Two coupled potential curves

(a) A particle on the line with two internal states has H = −d²/dx² + [[V₁, C], [C, V₂]] (ħ²/2m = 1), with V₁ = 4x², V₂ = 9x² − x and C = x/2. Enclose its lowest energy E₀.
(b) As in (a), with C = x.

Bounds are rounded outwards (lower ones down, upper ones up). Gaps and percentages come from the rounded numbers as printed.

(a) Each channel obeys −d²/dx² ≥ W′ − W² with a W of its own. So with Uᵢ = Vᵢ + Wᵢ′ − Wᵢ², H ≥ E if U₁ > E and (U₁ − E)(U₂ − E) ≥ C² everywhere.

Take W₁ = W₂ = 2x, and E = 15/8. Then
  U₁ − E = 1/8
  U₂ − E = 5x² − x + 1/8
  (U₁ − E)(U₂ − E) − C² = 3x²/8 − x/8 + 1/64 = (1/4)(x − 1/4)² + x²/8
so E₀ ≥ 15/8 = 1.875.

Take W₁ = 2x and W₂ = 7x/3 − 1/3, and E = 19/10. Then
  U₁ − E = 1/10
  U₂ − E = 32x²/9 + 5x/9 + 29/90
  (U₁ − E)(U₂ − E) − C² = 19x²/180 + x/18 + 29/900 = (19/180)(x + 5/19)² + 71/2850
so E₀ ≥ 19/10 = 1.9.

Upper bound. Put exp(−a(x − bᵢ)²/2) in channel i, with overlap exp(−a(b₁ − b₂)²/4). For a = 2, b₁ = 0 and b₂ = 1, the channels' energies are 1 + 1 = 2 and 1 + 9/4 + 8 = 45/4, and their coupling is e^(−1/2)/4. So E₀ ≤ 53/8 − √((37/8)² + 1/(16e)) < 1.998.

So 1.900 ≤ E₀ ≤ 1.998, a gap of 4.8% of the height above the lower adiabatic curve's minimum (2.04). Numerically (uncertified) E₀ ≈ 1.9912. On the same scale the lower bounds 1.875 and 1.900 miss it by 5.7% and 4.5%, and the upper by 0.33%.

(b) Take W₁ = W₂ = 2x, and E = 17/10. Then
  U₁ − E = 3/10
  U₂ − E = 5x² − x + 3/10
  (U₁ − E)(U₂ − E) − C² = x²/2 − 3x/10 + 9/100 = (1/4)(x − 3/5)² + x²/4
so E₀ ≥ 17/10 = 1.7.

Take W₁ = 2x and W₂ = 2x − 1/3, and E = 7/4. Then
  U₁ − E = 1/4
  U₂ − E = 5x² + x/3 + 5/36
  (U₁ − E)(U₂ − E) − C² = x²/4 + x/12 + 5/144 = (1/4)(x + 1/6)² + 1/36
so E₀ ≥ 7/4 = 1.75.

For a = 2, b₁ = 0 and b₂ = 1, the channels' energies are 1 + 1 = 2 and 1 + 9/4 + 8 = 45/4, and their coupling is e^(−1/2)/2. So E₀ ≤ 53/8 − √((37/8)² + 1/(4e)) < 1.991.

So 1.750 ≤ E₀ ≤ 1.991, a gap of 12% of the height above the lower adiabatic curve's minimum (2.05). Numerically (uncertified) E₀ ≈ 1.9646. On the same scale the lower bounds 1.700 and 1.750 miss it by 13% and 10%, and the upper by 1.3%.